Young-diagram inequalities for the SU(4) diamond chain

For each n ∈ ℤ, the sites aₙ, bₙ and cₙ have four states (colours), P swaps two sites, and

H = Σₙ [2 [P(aₙ, bₙ) + P(aₙ, cₙ) + P(bₙ, aₙ₊₁) + P(cₙ, aₙ₊₁)] + 3 P(bₙ, cₙ)].

Bound the ground-state energy per cell, e, in exact rationals.

Bounds and percentage ranges are rounded outwards (lower ends down, upper ends up), but values after ≈ are rounded to the nearest. The gap and percentages come from the printed bounds.

Averaged over n, let x = ⟨P(aₙ, bₙ) + P(aₙ, cₙ) + P(bₙ, aₙ₊₁) + P(cₙ, aₙ₊₁)⟩/4 and y = ⟨P(bₙ, cₙ)⟩, so that e = 8x + 3y. A block here is two groups of sites, with one coupling inside each and one between them. The sum P(A) of all swaps in a group equals Σ(column − row) over the boxes of its Young diagram, which has at most four rows and is written by row lengths. The swaps across are P(A; B) = P(A ∪ B) − P(A) − P(B), and α⊗β → γ gives the diagrams of A, B and A ∪ B. A block's lowest level, averaged over its images under the lattice's symmetries, is a linear inequality on the means, and a linear program combines these.

Single bonds give x ≥ −1 and y ≥ −1, so e ≥ −8 − 3 = −11. Such blocks of three or four gain nothing in x and y alone.

Blocks of five sites:
- P(b₁, c₁, b₂, c₂; a₂) is least for [211]⊗[1] → [2111], at −5 + 2 = −3, so x ≥ −3/4 (the last optimum had −1).
Then e = 8x + 3y ≥ −6 − 3 = −9. An optimal point is x = −3/4, y = −1. Such blocks of six gain nothing in x and y alone.

Bring in the uncoupled p = ⟨P(bₙ, cₙ₊₁) + P(cₙ, bₙ₊₁)⟩/2, q = ⟨P(aₙ, aₙ₊₁)⟩, r = ⟨P(bₙ, bₙ₊₁) + P(cₙ, cₙ₊₁)⟩/2 and t = ⟨P(aₙ, bₙ₊₁) + P(aₙ, cₙ₊₁) + P(bₙ, aₙ₊₂) + P(cₙ, aₙ₊₂)⟩/4, which must cancel in the end:
- 2P(b₁, c₁, a₂, c₂; a₁, b₂) + 3P(b₁, c₁, a₂, c₂) is least for [1111]⊗[11] → [2211], at 2(−5 + 6 + 1) + 3×(−6) = −14, tied with [1111]⊗[2] → [3111] and [211]⊗[2] → [2211], so 15x + 5y + 5p + 2q + 5r + 2t ≥ −14.
- 2P(c₁, b₂; a₂) − P(c₁, b₂) is least for [11]⊗[1] → [111], at 2(−3 + 1) − (−1) = −3, tied with [2]⊗[1] → [21], so 4x − p ≥ −3.
- 2P(a₁, a₂; b₁) − P(a₁, a₂) is least for [11]⊗[1] → [111], at 2(−3 + 1) − (−1) = −3, tied with [2]⊗[1] → [21], so 4x − q ≥ −3.
- 2P(b₁, b₂; a₂) − P(b₁, b₂) is least for [11]⊗[1] → [111], at 2(−3 + 1) − (−1) = −3, tied with [2]⊗[1] → [21], so 4x − r ≥ −3.
- −2P(b₂, c₂; a₁) + P(b₂, c₂) is least for [11]⊗[1] → [21], at −2(0 + 1) + (−1) = −3, tied with [2]⊗[1] → [3], so y − 4t ≥ −3.
Then e = (8/63)(15x + 5y + 5p + 2q + 5r + 2t) + (40/63)(4x − p) + (16/63)(4x − q) + (40/63)(4x − r) + (145/63)y + (4/63)(y − 4t) ≥ −16/9 − 40/21 − 16/21 − 40/21 − 145/63 − 4/21 = −557/63 ≈ −8.8413. An optimal point is x = −46/63, y = −1, p = 5/63, q = 5/63, r = 5/63, t = 1/2.

All two-group blocks of up to six among seven consecutive sites (ordered a₁, b₁, c₁, a₂, …), with 9 unknowns, stay at −557/63. The uncoupled p, q, r and t were picked with hindsight, by trying subsets of the means in this program's certificate.

From above, take products of antisymmetrized blocks. A swap is −1 inside one, and between blocks its mean is the chance of equal colours. Periods of 1, 2, 3 and 4 cells were searched.
- Single sites, repeated every cell: give colour 1 to a₁, colour 2 to b₁ and colour 3 to c₁. Then x = 0 and y = 0, so e ≤ 0.
- Pairs, repeated every four cells: antisymmetrize a₁b₁ in colours {1, 2}, c₁a₂ in colours {3, 4}, b₂c₂ in colours {1, 2}, a₃b₃ in colours {3, 4}, c₃a₄ in colours {1, 2} and b₄c₄ in colours {3, 4}. Then x = (−4×1 + 12×0)/16 = −1/4 and y = (2×0 − 2×1)/4 = −1/2, so e ≤ −7/2 = −3.5.
- Up to four sites, repeated every four cells: antisymmetrize a₁b₁c₁a₂ in a singlet, b₂c₂a₃b₃ in a singlet and c₃a₄b₄c₄ in a singlet. Then x = (−10×1 + 6×1/4)/16 = −17/32 and y = (−3×1 + 1/4)/4 = −11/16, so e ≤ −101/16 = −6.3125.

Numerically, weighted clusters of 8 sites certify e ≥ −8.505 (1 s for the best cluster tried), and a matrix-product state of bond dimension 32 certifies e ≤ −7.954 (7 s). The gap between the rational bounds −557/63 and −101/16 is 2.53, about 24% of the best upper bound's depth below the infinite-temperature energy of 2.75. By the numerical bounds, the rational lower bound's own error is 13 to 36% of that gap.

The matrix-product state has x = −0.620, y = −0.999, p = 0.208, q = 0.054, r = 0.208 and t = 0.322 (uncertified).